The saturation field of the Kondo–Hubbard model on the simple cubic lattice

Spin-½ electrons move on an infinite three-dimensional lattice. Each site i also has a localized spin ½, labelled i′. The bond vectors, in the lattice basis, are (1,0,0), (0,1,0), (0,0,1). Each site has six bonds.

  H = −Σ_bonds t T_ij + Σ_sites [(U/2) q_i² + J_K S_i·S_i′],

with T_ij = Σ_σ (c†_iσ c_jσ + h.c.), q_i = n_i − 1 and S_i the spin at i. Here t = 1, U = 8 and J_K = −4. There is n = 1 electron per site. A field adds −ω times the total Sᶻ. What is the least ω = ω_c at which the state with all spins up is a ground state?

Bounds are rounded outwards (lower ones down, upper ones up), and Lanczos's values of Δ up. Percentages come from the printed bounds.

A lower bound on ω_c. The polarized state cannot hop, and is an eigenstate of H with energy −1 per site. If one flipped spin changes H by Δ, a dilute gas of them wins for ω < −Δ. Apply 2 S⁻_i + S⁻_i′, summed over the cells R with phase exp(ik·R) at k = (π, π, π). Lanczos's recursion from this state has the diagonal elements 0.4, 2294/215, ≈9.8471, ≈9.5538, ≈10.407 and squared couplings 20.64, 62040/1849, ≈41.274, ≈34.223. Numbers marked ≈ are rounded from exact fractions, which the later steps use. Two vectors give Δ = 238/43 − √(1218816/46225 + 20.64) ≤ −1.3212, and further ones −1.7629, −1.9971 and −2.1133.
A larger basis has every configuration, up to translation, that H reaches in a few steps from a flip within one site. With 130 of them, the lowest Δ is about 0.000 at k = (0, 0, 0), −0.210 at (0, 0, π/2), −0.438 at (0, 0, π), −0.749 at (0, π, π/2), −1.082 at (0, π, π), −1.394 at (2π/3, 2π/3, 2π/3) and −2.121 at (π, π, π). At k = (π, π, π) the proved bounds are:
steps | configurations | ω_c is at least
1 | 8 | 1.3232
2 | 26 | 1.7974
3 | 64 | 2.0152
4 | 130 | 2.1207
6 | 378 | 2.2049
8 | 834 | 2.2317
The flip can also fall apart. A hole at k = (π, π, π) changes H by at most −1.0000, and a distant down electron at k = (0, 0, 0) by at most −1.0000, so ω_c ≥ 2, which is no better.

An upper bound. Spread the terms of one cell of H − ωSᶻ over equivalent places in a cluster operator h. The whole is then a positive sum of symmetric copies of h, so if all spins up is lowest in each, it is an exact ground state. The table has the least ω for which this was proved, with each type of term's total shared equally and with the shares optimized. Sites are named by position, so 100 is the site at (1,0,0).
row | sites | bonds | equal weights | optimized | excess over 2.2317 | seconds
(a) | 000 001 | 1 | 6.946 | 6.946 | 211% | <0.1
(b) | 000 001 010 | 2 | 6.858 | 5.833 | 161% | 0.1
(c) | 000 001 010 011 | 4 | 5.324 | 5.324 | 139% | 0.6
(d) | 000 001 010 100 | 3 | 7.591 | 5.212 | 134% | 0.5

Row (a), with sites numbered from 1 as listed, has bonds 12. At ω = 6.95, take
  h = −3 T_12 − 4(S_1·S_1′ + S_2·S_2′)/2 + 4(q_1² + q_2²)/2 − 6.95(Sᶻ_1 + Sᶻ_2)/2 − 6.95(Sᶻ_1′ + Sᶻ_2′)/2.
All spins up has −7.95. With Sᶻ lower by ½, 1, 3/2, … the lowest levels exceed that by about 1.24, 0.002, 4.71, 3.32, 8.19, 6.95, 11.66, 13.90. So ω_c ≤ 6.95. The table's 6.946 has a separate certificate, not shown, with less rounded coefficients.

Row (b) has bonds 12 13. At ω = 5.84, take
  h = −3(T_12 + T_13)/2 − 1.506 S_1·S_1′ − 2.494(S_2·S_2′ + S_3·S_3′)/2 + 2.99 q_1² + 1.01(q_2² + q_3²)/2 − 3.103 Sᶻ_1 − 2.737(Sᶻ_2 + Sᶻ_3)/2 − 2.199 Sᶻ_1′ − 3.641(Sᶻ_2′ + Sᶻ_3′)/2.
All spins up has −6.84. The levels exceed that by about 0.49, 0.002, 1.16, 1.44, 2.84, 3.00, 4.61, 4.60, 7.06, 7.10, 10.37, 11.68. So ω_c ≤ 5.84. The table's 5.833 has a separate certificate.

Row (c) has bonds 12 13 24 34. At ω = 5.33, take
  h = −3(T_12 + T_13 + T_24 + T_34)/4 − 4(S_1·S_1′ + S_2·S_2′ + S_3·S_3′ + S_4·S_4′)/4 + 4(q_1² + q_2² + q_3² + q_4²)/4 − 5.33(Sᶻ_1 + Sᶻ_2 + Sᶻ_3 + Sᶻ_4)/4 − 5.33(Sᶻ_1′ + Sᶻ_2′ + Sᶻ_3′ + Sᶻ_4′)/4.
All spins up has −6.33. The levels exceed that by about 0.42, 0.002, 1.32, 1.17, 2.59, 2.42, 3.92, 3.72, 5.26, 5.09, 6.59, 6.50, 7.98, 8.00, 9.74, 10.66. So ω_c ≤ 5.33. The table's 5.324 has a separate certificate.

Row (d) has bonds 12 13 14. At ω = 5.22, take
  h = −3(T_12 + T_13 + T_14)/3 − 1.263 S_1·S_1′ − 2.737(S_2·S_2′ + S_3·S_3′ + S_4·S_4′)/3 + 2.854 q_1² + 1.146(q_2² + q_3² + q_4²)/3 − 2.874 Sᶻ_1 − 2.346(Sᶻ_2 + Sᶻ_3 + Sᶻ_4)/3 − 1.647 Sᶻ_1′ − 3.573(Sᶻ_2′ + Sᶻ_3′ + Sᶻ_4′)/3.
All spins up has −6.22. The levels exceed that by about 0.30, 0.002, 0.76, 0.83, 1.64, 1.70, 2.64, 2.67, 3.69, 3.67, 4.84, 4.67, 6.79, 6.64, 9.53, 10.44. So ω_c ≤ 5.22. The table's 5.212 has a separate certificate.

Row (d) is best, and equal weights reach only 5.324. Result: 2.2317 ≤ ω_c ≤ 5.212. So no larger complex can lie more than 2.9803 per flip below the best of the trial states. The upper bound comes from the separate certificate for row (d).